A Landau-level droplet of six bosons at L = 5 with V₀, V₂ and V₄ repulsion: bounds from pair numbers

Six bosons in the plane are restricted to one Landau level, with orbitals of angular momentum 0, 1, 2, … and total angular momentum L = 5, which leaves 7 states. A pair of relative angular momentum m (even) has the energy V_m = 1 at m = 0, 0.5 at m = 2, 0.25 at m = 4 and 0 beyond. Bound the least interaction energy E.

After allowing for any numerical error, bounds are rounded outwards (lower ones down, upper ones up).

The energy is Σ V_m n_m, where n_m ≥ 0 is the mean number of pairs with that m, so conditions on the n_m bound it from below. The m of the 15 pairs sum to 6/2 times the part of L that isn't in the centre of mass, so Σ m n_m ≤ 6·5/2 = 15, a mean m ≤ 1. The optimum, on the convex hull of V_m, is n₀ = 7.5 and n₂ = 7.5, with V₀ = 1 and V₂ = 0.5, so E ≥ 7.5·1 + 7.5·0.5 → 11.250.

The guiding-centre structure factor at wave number √x is a mean square. Averaged over directions, that says S(x) = 3 exp(x/2) + Σ n_m L_m(x) ≥ 0, with Laguerre's L_m. That optimum satisfies this at all 19 points tried, so nothing is gained.

From above, the best single configuration, in the orbitals 0⁵ 5¹ (exponents are occupations), has n₀, n₂, n₄ ≈ 10.31, 3.13, 1.56 and, from all its unrounded n_m, E ≤ 12.266. Diagonalization gives 7.50, 7.50, 0 and E ≤ 11.251. So the pair bound is already sharp, to within 10⁻⁶ before rounding.

For L = 2 to 7, the best of these methods, rerun at each L, put E in [13.500, 13.501], [12.750, 12.751], [12.000, 12.001], [11.250, 11.251], [10.500, 10.501], [9.750, 10.343]. So it falls strictly on reaching L = 3, 4, 5, 6 and 7, where the lowest state can't be a centre-of-mass excitation.